Free energy of the two-species Widom–Rowlinson gas on the prismatic pentagonal lattice

The infinite prismatic pentagonal lattice has sites A, B and C in each cell (x,y). The bonds are A–B, A–B(−1,0), A–C(0,−1), B–C, C–C(1,0) and their translates, where a bare letter means cell 0. Each site is empty (0, with n = 0) or holds a particle a or b (n = 1). cᵢⱼ is 1 for two particles of different species and otherwise 0. The Boltzmann weight has a factor (1 − cᵢⱼ) for each bond and (3/2)^nᵢ for each site. Z sums these weights on a box of N sites with free boundaries. Bound p = lim (ln Z)/N, which is −βf per site.

Bounds are rounded outwards (lower ones down, upper ones up). Gaps and percentages come from the printed numbers.

Give the states 0, a, b independent probabilities (2/5, 3/5, 0) on every site, which breaks no exclusion. By Gibbs–Bogoliubov, p is at least any state's entropy plus its mean log weight, here 0.6730 + (3/5) ln(3/2), so p ≥ 0.9162.

Order the sites by y, then x, then letter, and write the weight as a product of one factor W per site, which depends on that site and on a few earlier ones, its shield. Summing over the last site turns its W into a number R(shield), and so on backwards, so each site multiplies Z by between min R and max R. Moving a positive factor from some sites in one W to their translates in another leaves p unchanged, and can make R more even. Each site is numbered 0, and its shield 1, 2, … is the first k of its list, but always includes those before the semicolon, with which it interacts.
A: B(−1,0), C(0,−1); C(−1,0), C(1,−1), C(2,−1), C(3,−1), C(4,−1), C(−2,0)
B: A; C(−1,0), C(1,−1), C(2,−1), C(3,−1), C(4,−1), C(−2,0), C(5,−1)
C: B, C(−1,0); C(2,−1), C(1,−1), C(3,−1), C(4,−1), C(−2,0), C(5,−1)
Shield states are listed up to permuting the species. States that break an exclusion within the shield cannot occur, and are left out.

With nothing moved, only the sites that interact with site 0 matter.
A: W = (1 − c₀₁)(1 − c₀₂) · (3/2)^n₀, so R(00) = 1 + 2×3/2 = 4, R(0a) = R(a0) = R(aa) = 1 + 3/2 = 5/2, R(ab) = 1.
B: W = (1 − c₀₁) · (3/2)^n₀, so R(0) = 1 + 2×3/2 = 4, R(a) = 1 + 3/2 = 5/2.
C: W = (1 − c₀₁)(1 − c₀₂) · (3/2)^n₀, so R(00) = 1 + 2×3/2 = 4, R(0a) = R(a0) = R(aa) = 1 + 3/2 = 5/2, R(ab) = 1.
Hence 1 × 5/2 × 1 ≤ e^(3p) ≤ 4 × 4 × 4, and 0.305 ≤ p ≤ 1.387.

At k = 1, move factors from 2 of A to 0 of C; 1 of B to 0 of A and 2 of C to 0 of C.
A: W = (1 − c₀₁)(1 − c₀₂) · (3/2)^n₀ · 2^n₂ · (3/5)^n₀, so R(00) = 1 + 2×9/10 = 14/5, R(0a) = R(aa) = 2 + 9/5 = 19/5, R(a0) = 1 + 9/10 = 19/10, R(ab) = 2.
B: W = (1 − c₀₁) · (3/2)^n₀ · (5/3)^n₁, so R(0) = 1 + 2×3/2 = 4, R(a) = 5/3 + 5/2 = 25/6.
C: W = (1 − c₀₁)(1 − c₀₂) · (3/2)^n₂ · (1/2)^n₀, so R(00) = 1 + 2×1/2 = 2, R(0a) = R(aa) = 3/2 + 3/4 = 9/4, R(a0) = R(ab) = 1 + 1/2 = 3/2.
Hence 19/10 × 4 × 3/2 ≤ e^(3p) ≤ 19/5 × 25/6 × 9/4, and 0.811 ≤ p ≤ 1.192.

At k = 3, move factors from 1 of A to 0 of B; 2 of A to 0 of C; 1 of B to 0 of A; 2 of C to 0 of C and 1,2 of A to 0,3 of B.
A: With the exclusion already obeyed on 1–3, W = (1 − c₀₁)(1 − c₀₂) · (3/2)^(n₁ − n₁n₂ + n₂) · 2^c₁₂, and R = 3 always.
B: W = (1 − c₀₁) · (3/2)^(n₀n₃ + n₁) · (1/2)^c₀₃, so R(00a) = R(0aa) = R(0ab) = 1 + 3/2 + 3/4 = 13/4, R(a0a) = R(aaa) = R(aba) = 3/2 + 9/4 = 15/4, R(a0b) = R(aab) = R(abb) = 3/2 + 9/8 = 21/8, and otherwise R = 3.
C: W = (1 − c₀₁)(1 − c₀₂) · (3/2)^(−n₀ + n₂), so R(000) = R(00a) = 1 + 2×2/3 = 7/3, R(a00) = R(a0a) = R(a0b) = 1 + 2/3 = 5/3, R(ab0) = R(aba) = R(abb) = 3/2, and otherwise R = 5/2.
Hence 3 × 21/8 × 3/2 ≤ e^(3p) ≤ 3 × 15/4 × 5/2, and 0.823 ≤ p ≤ 1.113.

Next, arbitrary moved factors are optimized for each side separately, the lower one by a local search. The upper bound is then the Markov entropy decomposition, which replaces the entropy per site by that of a site given its shield. Gaps are relative to Δ ≈ 0.989, the midpoint of the best bounds.
k | shield states | p ≥ | p ≤ | gap/Δ | time
1 | 12 | 0.929 | 1.099 | 17% | 0.1 s
2 | 15 | 0.937 | 1.062 | 13% | 0.2 s
3 | 39 | 0.962 | 1.015 | 5.4% | 0.2 s
4 | 89 | 0.981 | 0.997 | 1.6% | 0.2 s
5 | 214 | 0.9853 | 0.9930 | 0.78% | 0.4 s
6 | 514 | 0.9861 | 0.9923 | 0.63% | 2 s
7 | 1,209 | 0.9876 | 0.9910 | 0.34% | 8 s
8 | 2,922 | 0.9882 | 0.9904 | 0.22% | 15 s

Adding C(1,−1) for A, C(2,−1) for B and C(1,−1) for C at k = 4 divides the gap by 3.3, while adding C(3,−1) for A, C(4,−1) for B and C(4,−1) for C at k = 6 removes 19% of it. The Bethe approximation, 0.9814, lies 0.69% of Δ below the best lower bound. At k = 6, the upper bound is 1.387 with nothing moved, 1.0987 with one-site factors, 1.0013 with pairs, 0.9928 with triples and 0.9923 with four-site factors, as with all factors.

The local distribution that attains the k = 8 upper bound has, uncertified, ⟨nᵢ⟩ = 0.516, against 0.600 in the product state. With the weight (3/2)^(nᵢ) changed to w^(nᵢ), w = 15/11 gives p ≤ 0.9421 and w = 33/20 gives p ≤ 1.0406. As p is convex in ln w, with slope ⟨nᵢ⟩, chords to p ≥ 0.9882 prove 0.483 ≤ ⟨nᵢ⟩ ≤ 0.550, averaged over sites. For the entropy s = p − ⟨nᵢ⟩ ln(3/2) that means 0.765 ≤ s ≤ 0.795, out of ln 3 = 1.099.